Free energy of the Ising antiferromagnet on the prismatic pentagonal lattice with two types of bond

The infinite prismatic pentagonal lattice has sites A, B and C in each cell (x,y). With a bare letter meaning cell 0, the bonds of type 1 are the translates of A–B, A–B(−1,0) and C–C(1,0); those of type 2 are the translates of A–C(0,−1) and B–C. Each site has a spin + or −, and δᵢⱼ is 1 for equal spins and 0 otherwise. The Boltzmann weight has a factor (7/8)^δᵢⱼ for each bond of type 1 and (1/3)^δᵢⱼ for each bond of type 2. Up to a shift of the energy's zero, that is H = −ΣJσᵢσⱼ with βJ₁ = −0.067 and βJ₂ = −0.549. Z sums these weights on a box of N sites with free boundaries. Bound p = lim (ln Z)/N, which is −βf per site.

Bounds are rounded outwards (lower ones down, upper ones up). Gaps and percentages come from the printed numbers.

The best product state found is uniform. By Gibbs–Bogoliubov, p is at least any state's entropy plus its mean log weight, here ln 2 + (1/2) ln(7/8) + (1/3) ln(1/3), so p ≥ 0.2601.

Order the sites by y, then x, then letter, and write the weight as a product of one factor W per site, which depends on that site and on a few earlier ones, its shield. Summing over the last site turns its W into a number R(shield), and so on backwards, so each site multiplies Z by between min R and max R. Moving a positive factor from some sites in one W to their translates in another leaves p unchanged, and can make R more even. Each site is numbered 0, and its shield 1, 2, … is the first k of its list, but always includes those before the semicolon, with which it interacts.
A: B(−1,0), C(0,−1); C(−1,0), C(1,−1), C(2,−1), C(3,−1), C(−2,0), C(4,−1), C(−3,0)
B: A; C(−1,0), C(1,−1), C(2,−1), C(3,−1), C(−2,0), C(4,−1), C(−3,0), C(5,−1)
C: B, C(−1,0); C(2,−1), C(1,−1), C(3,−1), C(−2,0), C(4,−1), C(−3,0), C(5,−1)
Shield states are listed up to reversing all spins.

With nothing moved, only the sites that interact with site 0 matter.
A: W = (7/8)^δ₀₁ · (1/3)^δ₀₂, so R(++) = 7/24 + 1 = 31/24, R(+−) = 7/8 + 1/3 = 29/24.
B: W = (7/8)^δ₀₁, and R = 7/8 + 1 = 15/8 always.
C: W = (7/8)^δ₀₂ · (1/3)^δ₀₁, so R(++) = 7/24 + 1 = 31/24, R(+−) = 1/3 + 7/8 = 29/24.
Hence 29/24 × 15/8 × 29/24 ≤ e^(3p) ≤ 31/24 × 15/8 × 31/24, and 0.335 ≤ p ≤ 0.381.

At k = 2, move factors from 1,2 of C to 0,2 of B.
A: W = (7/8)^δ₀₁ · (1/3)^δ₀₂, so R(++) = 7/24 + 1 = 31/24, R(+−) = 7/8 + 1/3 = 29/24.
B: W = (7/8)^δ₀₁ · (15/14)^δ₀₂, so R(++) = 15/16 + 1 = 31/16, R(+−) = 7/8 + 15/14 = 109/56.
C: W = (7/8)^δ₀₂ · (1/3)^δ₀₁ · (14/15)^δ₁₂, so R(++) = 49/180 + 14/15 = 217/180, R(+−) = 1/3 + 7/8 = 29/24.
Hence 29/24 × 31/16 × 217/180 ≤ e^(3p) ≤ 31/24 × 109/56 × 29/24, and 0.345 ≤ p ≤ 0.371.

At k = 3, move factors from 1,2 of A to 0,3 of B and 1,2 of C to 0,2 of B.
A: W = (7/8)^δ₀₁ · (1/3)^δ₀₂ · (29/31)^δ₁₂, and R = 203/744 + 29/31 = 29/24 always.
B: W = (7/8)^δ₀₁ · (31/29)^(δ₀₂ + δ₀₃), so R(+++) = 0.9999 + 1 = 1.9999, R(++−) = R(+−+) = 0.9353 + 1.0690 = 2.0043, R(+−−) = 0.8750 + 1.1427 = 2.0177.
C: W = (7/8)^δ₀₂ · (1/3)^δ₀₁ · (29/31)^δ₁₂, and R = 203/744 + 29/31 = 29/24 always.
Hence, rounding outwards, 29/24 × 1.9998 × 29/24 ≤ e^(3p) ≤ 29/24 × 2.0177 × 29/24, and 0.3571 ≤ p ≤ 0.3602.

Next, arbitrary moved factors are optimized for each side separately, the lower one by a local search. The upper bound is then the Markov entropy decomposition, which replaces the entropy per site by that of a site given its shield. Gaps are relative to Δ = p − 0.2602, the gain over uniformly random states, which is 0.0981 at the midpoint of the best bounds.
k | shield states | p ≥ | p ≤ | gap/Δ | time
1 | 5 | 0.335 | 0.381 | 47% | 0.05 s
2 | 6 | 0.346 | 0.370 | 24% | 0.05 s
3 | 12 | 0.3574 | 0.3593 | 1.9% | 0.06 s
4 | 24 | 0.358229 | 0.358272 | 0.044% | 0.07 s
5 | 48 | 0.3582462 | 0.3582543 | 0.0083% | 0.07 s
7 | 192 | 0.35825006 | 0.35825067 | 0.00062% | 0.09 s
9 | 768 | 0.358250347 | 0.358250387 | 4.1×10⁻⁵% | 0.5 s

Adding C(1,−1) for A, C(2,−1) for B and C(1,−1) for C at k = 4 divides the gap by 44, while adding C(−1,0) for B at k = 2 removes 48% of it. The Bethe approximation, 0.358299, lies 0.050% of Δ above the best upper bound. At k = 7, the upper bound is 0.381 with nothing moved, no better with one-site factors, 0.35825074 with pairs, no better with triples and 0.35825067 with four-site factors, as with all factors.

The local distribution that attains the k = 9 upper bound has, uncertified, ⟨δᵢⱼ⟩ = 0.468 on type 1 and ⟨δᵢⱼ⟩ = 0.250 on type 2, against 0.500 and 0.500 in the product state. With the weight (1/3)^(δᵢⱼ) changed to w^(δᵢⱼ), w = 500/1503 gives p ≤ 0.357917495 and w = 167/500 gives p ≤ 0.358583778. As p is convex in ln w, with slope (2/3)⟨δᵢⱼ⟩ on type 2, chords to p ≥ 0.358250347 prove 0.24988 ≤ ⟨δᵢⱼ⟩ ≤ 0.25033, averaged over bonds of type 2.